The Lipkin–Meshkov–Glick model with 8 fermions: bounds from sums of squares

Eight fermions occupy two 8-fold levels a distance 6 apart, in the multiplet of largest quasi-spin. They have the pair-scattering term −(S₊² + S₋²)/2, an exchange term −0.5 (S_x² + S_y²) and a one-body mixing −2 S_x. On the 9 states of S = 4, with [S_x, S_y] = iS_z,
H = −1.5 S_x² + 0.5 S_y² − 2 S_x + 6 S_z.
Bound the lowest eigenvalue E.

Bounds are rounded outwards (lower ones down, upper ones up). Gaps and percentages come from the printed numbers, unless stated otherwise.

A coherent state along the unit vector n has ⟨S_x²⟩ = 14 n_x² + 2, so ⟨H⟩ = −21 n_x² + 7 n_y² − 8 n_x + 24 n_z − 2. At n = (√0.7791, 0, −0.47), E ≤ −36.702. At the unrounded minimum the curvatures of ⟨H⟩/S are 10.45 and 16.27, so harmonic fluctuations would lower its −36.7024 by (√16.27 − √10.45)²/4, to −36.8628 (uncertified). With m the projection on the unrounded best n, the states m = 3 and 2 lie 13.4 and 24.2 above m = 4, and |⟨4|H|2⟩| ≈ 2.20. Mixing m ≥ 2 gives E ≤ −36.9039 and m ≥ 0 gives E ≤ −36.9210.

Berezin–Lieb. H is an integral over coherent-state projectors, which resolve the identity, of a function found by S_x → 5 n_x and S_x² → 5·5.5 n_x² − 2.5. So E is at least that function's minimum on the sphere. The function is −41.25 n_x² + 13.75 n_y² − 10 n_x + 30 n_z + 2.5. Adding 46.475 (n² − 1) and completing squares, E ≥ 2.5 − 46.475 − 5²/5.225 − 15²/46.475 ≥ −53.602.

Real squares. Adding 1.74 times the Casimir S_x² + S_y² + S_z² = 20 gives H + 34.8 = 0.24 S_x² + 2.24 S_y² + 1.74 S_z² − 2 S_x + 6 S_z. Completing each square, E ≥ −34.8 − 1²/0.24 − 3²/1.74 ≥ −44.140. Equality would need the sharp values S_x ≈ 4.17, S_y = 0 and S_z ≈ −1.72, against ΔS_y ΔS_z ≥ |⟨S_x⟩|/2 ≈ 2.085.

Complex squares are positive too, and bring in the commutators:
A = 0.0343 S_x − 0.0221 iS_y − 0.11975, A†A = 0.00117649 S_x² + 0.00048841 S_y² − 0.00821485 S_x + 0.00075803 S_z + 0.0143400625,
B = 1.5343 S_z − 1.7605 iS_y + 2.98895, B†B = 3.09936025 S_y² + 2.35407649 S_z² − 2.70113515 S_x + 9.17189197 S_z + 8.9338221025.
With 1.5343 times the Casimir,
H + 30.686 = 0.0343 S_x² + 2.0343 S_y² + 1.5343 S_z² − 2 S_x + 6 S_z = A†A/0.0343 + B†B/1.5343 + r S_y² − 0.11975²/0.0343 − 2.98895²/1.5343,
where r = 2.0343 − 0.0221²/0.0343 − 1.7605²/1.5343 ≈ 1.2×10⁻⁵ > 0. So E ≥ −30.686 − 0.11975²/0.0343 − 2.98895²/1.5343 ≥ −36.9269.

Diagonalization gives E ≤ −36.923769, which is about 0.221 below the best coherent state's −36.7024. Gaps are shares of that 0.221. The ground state's unrounded moments give ⟨A†A/0.0343⟩ ≈ 0.0023, ⟨B†B/1.5343⟩ ≈ 0.00077 and ⟨r S_y²⟩ ≈ 1.9×10⁻⁵. The harmonic estimate is too high by 28%. The best sums of squares of polynomials of degree d in the spin give these bounds, beside the (uncertified) moments of their dual solutions. Each row has its own certificate, which isn't printed, so d = 1 can beat the rounded squares above.
d | operators | E ≥ | gap | ⟨S_x²⟩ | ⟨S_y²⟩ | ⟨S_z²⟩ | ⟨S_x⟩ | ⟨S_z⟩ | time
1 | 4 | −36.926785 | 1.4% | 12.70 | 1.51 | 5.79 | 3.47 | −1.95 | 10 ms
2 | 9 | −36.924186 | 0.19% | 12.71 | 1.52 | 5.77 | 3.47 | −1.95 | 60 ms
3 | 16 | −36.923770 | 0.00045% | 12.72 | 1.52 | 5.77 | 3.47 | −1.95 | 0.1 s
exact | – | −36.923770 | – | 12.72 | 1.52 | 5.77 | 3.47 | −1.95 | –

For other spins, with the linear terms multiplied by S/4, the energy, that scale and each method's gap are below. The row S = 4 uses the figures above, and the others unrounded ones.
S | E ≤ | scale | Berezin–Lieb | real squares | d = 1 | d = 2
2 | −9.292 | 0.180 | 5069% | 1928% | 635% | 0.23%
4 | −36.923 | 0.221 | 7547% | 3265% | 1.4% | 0.19%
8 | −147.920 | 0.366 | 8651% | 3997% | 1.6% | ≤0.01%
16 | −592.580 | 0.676 | 9115% | 4356% | 0.96% | ≤0.01%